A quantum dot of eleven unit cubes in two layers

Layer 1:
· · · ·
A B · ·
C D · ·

Layer 2:
· · E ·
F G H I
· J K ·

Layers are stacked along z, with x to the right and y up the page. Bound the lowest eigenvalue λ of the continuum −∇² in the union of A to K, with ψ = 0 on its surface. Then bound the probabilities of some well-occupied cubes.

Bounds, including those on probabilities, are rounded outwards (lower ones down, upper ones up). Gaps and the probabilities' ranges come from the printed bounds.

Enlarging the dot lowers λ, so the enclosing 4×3×2 box gives λ ≥ π²(1/16 + 1/9 + 1/4) ≥ 4.180. The ball of the same volume 11, with a radius just under 1.3797, lies lower too (Faber–Krahn), so λ ≥ π²/1.3797² ≥ 5.184. Along a wall-to-wall chord of length ℓ, the kinetic energy is at least π²/ℓ² per unit probability. Summed over the axis-parallel chords through a point, 1/ℓ² is 1/16 + 1/4 + 1/4 = 9/16 in G; 1/4 + 1/4 + 1/4 = 3/4 in A, B, D and J; 1/16 + 1/9 + 1 = 169/144 in H; 1/16 + 1/4 + 1 = 21/16 in F; 1/9 + 1/4 + 1 = 49/36 in K; 1/4 + 1/4 + 1 = 3/2 in C; and no less in E and I. So λ ≥ 9π²/16 ≥ 5.551.

A plane section, which costs at least its own lowest level (certified separately), can replace two of the chords. Each cube then pays for its section and for the chord normal to it.

normal | sections and their lower bounds | a cheapest cube | λ ≥
x | BDGJ 4.93; ACF 9.58; EHK 10.96; I 19.73 | G: 4.93 + π²/16 | 5.54
y | ABFGHI 4.69; CDJK 8.58; E 19.73 | H: 4.69 + π²/9 | 5.78
z | EFGHIJK 4.14; ABCD 4.93 | F: 4.14 + π²/4 | 6.60

The inscribed 2×2×1 box ABCD gives λ ≤ 3π²/2 ≤ 14.81. A better trial state mixes the normalized ground states of four boxes, each extended by zero: u₁ on ABCD (2×2×1, level 14.81), u₂ on ABFG (2×1×2, level 14.81), u₃ on BDGJ (1×2×2, level 14.81) and u₄ on GHJK (2×2×1, level 14.81). Where they overlap, (∫uᵢuⱼ, ∫∇uᵢ·∇uⱼ) is (0.360, 2.67) for u₁u₂, u₁u₃, u₂u₃ and u₃u₄; (0.114, 0.283) for u₂u₄. These are rounded to the safe side, and ψ = 8u₁ + 9u₂ + 10u₃ + 7u₄ has ∫ψ² ≥ 533.004 and ∫|∇ψ|² ≤ 6055.878, so λ ≤ 11.37.

Hersch's method gives each shared face its own number p, and adds p∫ψ² over that face to the energy on one side and −p∫ψ² on the other, which changes nothing in total. Each cube then separates into intervals with these Robin coefficients at their ends (∞ at walls), and λ is at least the lowest cube's level. The table gives each interval's two coefficients and its ground state, with rounded constants and coordinates measured within the cube, and adds up the exact levels, each rounded down.

cube | x ends: ground state | y | z | level ≥
A | (∞, −0.7): sin(0.921x) | (0.9, ∞): sin(1.99(1−y)) | (∞, 0.9): sin(1.99z) | 0.84 + 3.97 + 3.97 = 8.78
B | (0.7, ∞): sin(1.92(1−x)) | (0.3, ∞): sin(1.74(1−y)) | (∞, −0.2): sin(1.43z) | 3.68 + 3.03 + 2.05 = 8.76
C | (∞, −1.4): sinh(1.14x) | (∞, −0.9): sin(0.542y) | (∞, ∞): sin(πz) | −1.31 + 0.29 + 9.86 = 8.84
D | (1.4, ∞): sin(2.15(1−x)) | (∞, −0.3): sin(1.35y) | (∞, 0): sin(πz/2) | 4.61 + 1.82 + 2.46 = 8.89
E | (∞, ∞): sin(πx) | (−3.3, ∞): sinh(3.29(1−y)) | (∞, ∞): sin(πz) | 9.86 − 10.83 + 9.86 = 8.89
F | (∞, −1.4): sinh(1.14x) | (∞, ∞): sin(πy) | (−0.9, ∞): sin(0.542(1−z)) | −1.31 + 9.86 + 0.29 = 8.84
G | (1.4, 1.6): cos(1.54x − 0.74) | (0.6, ∞): sin(1.88(1−y)) | (0.2, ∞): sin(1.69(1−z)) | 2.37 + 3.53 + 2.85 = 8.75
H | (−1.6, 3.3): sinh(1.55(1−x) + 0.51) | (−0.1, 3.3): sin(1.15(1−y) + 0.34) | (∞, ∞): sin(πz) | −2.40 + 1.32 + 9.86 = 8.78
I | (−3.3, ∞): sinh(3.29(1−x)) | (∞, ∞): sin(πy) | (∞, ∞): sin(πz) | −10.83 + 9.86 + 9.86 = 8.89
J | (∞, 2): sin(2.29x) | (∞, −0.6): sin(1.05y) | (0, ∞): cos(πz/2) | 5.23 + 1.10 + 2.46 = 8.79
K | (−2, ∞): sinh(1.92(1−x)) | (∞, 0.1): sin(1.63y) | (∞, ∞): sin(πz) | −3.67 + 2.66 + 9.86 = 8.85

Hence λ ≥ 8.75, set by G, which beats the planes' 6.60. Subdividing tightens this. Each row below uses the optimal p on its grid for the lower bound, and Rayleigh–Ritz with piecewise triquadratic functions for the upper one. Graded parts grow as 1:3:5 from both ends.

parts per side | numbers p | functions | lower | upper | gap/upper | time
1 | 14 | 29 | 8.81 | 10.28 | 14% | 10 ms
2 equal | 188 | 435 | 9.22 | 10.05 | 8.3% | 40 ms
4 equal | 1808 | 4487 | 9.56 | 9.96 | 4.0% | 0.4 s
4 graded | 1808 | 4487 | 9.65 | 9.94 | 2.9% | 0.4 s
6 graded | 6444 | 16379 | 9.77 | 9.92 | 1.5% | 4.1 s

Add a potential ±v where the ground state has probability P. As a trial state it gives λ(±v) ≤ λ ± vP, so with λ ≤ 9.92, Hersch's lower bounds on λ(+v) and λ(−v) confine P.

place | v | λ(+v) ≥ | λ(−v) ≥ | proved range of P | best trial state
G | 5 | 10.55 | 7.95 | 12.6% to 39.4% | 24.6%
B | 5 | 10.52 | 8.16 | 12.0% to 35.2% | 23.5%
D | 5 | 10.18 | 8.59 | 5.2% to 26.6% | 14.4%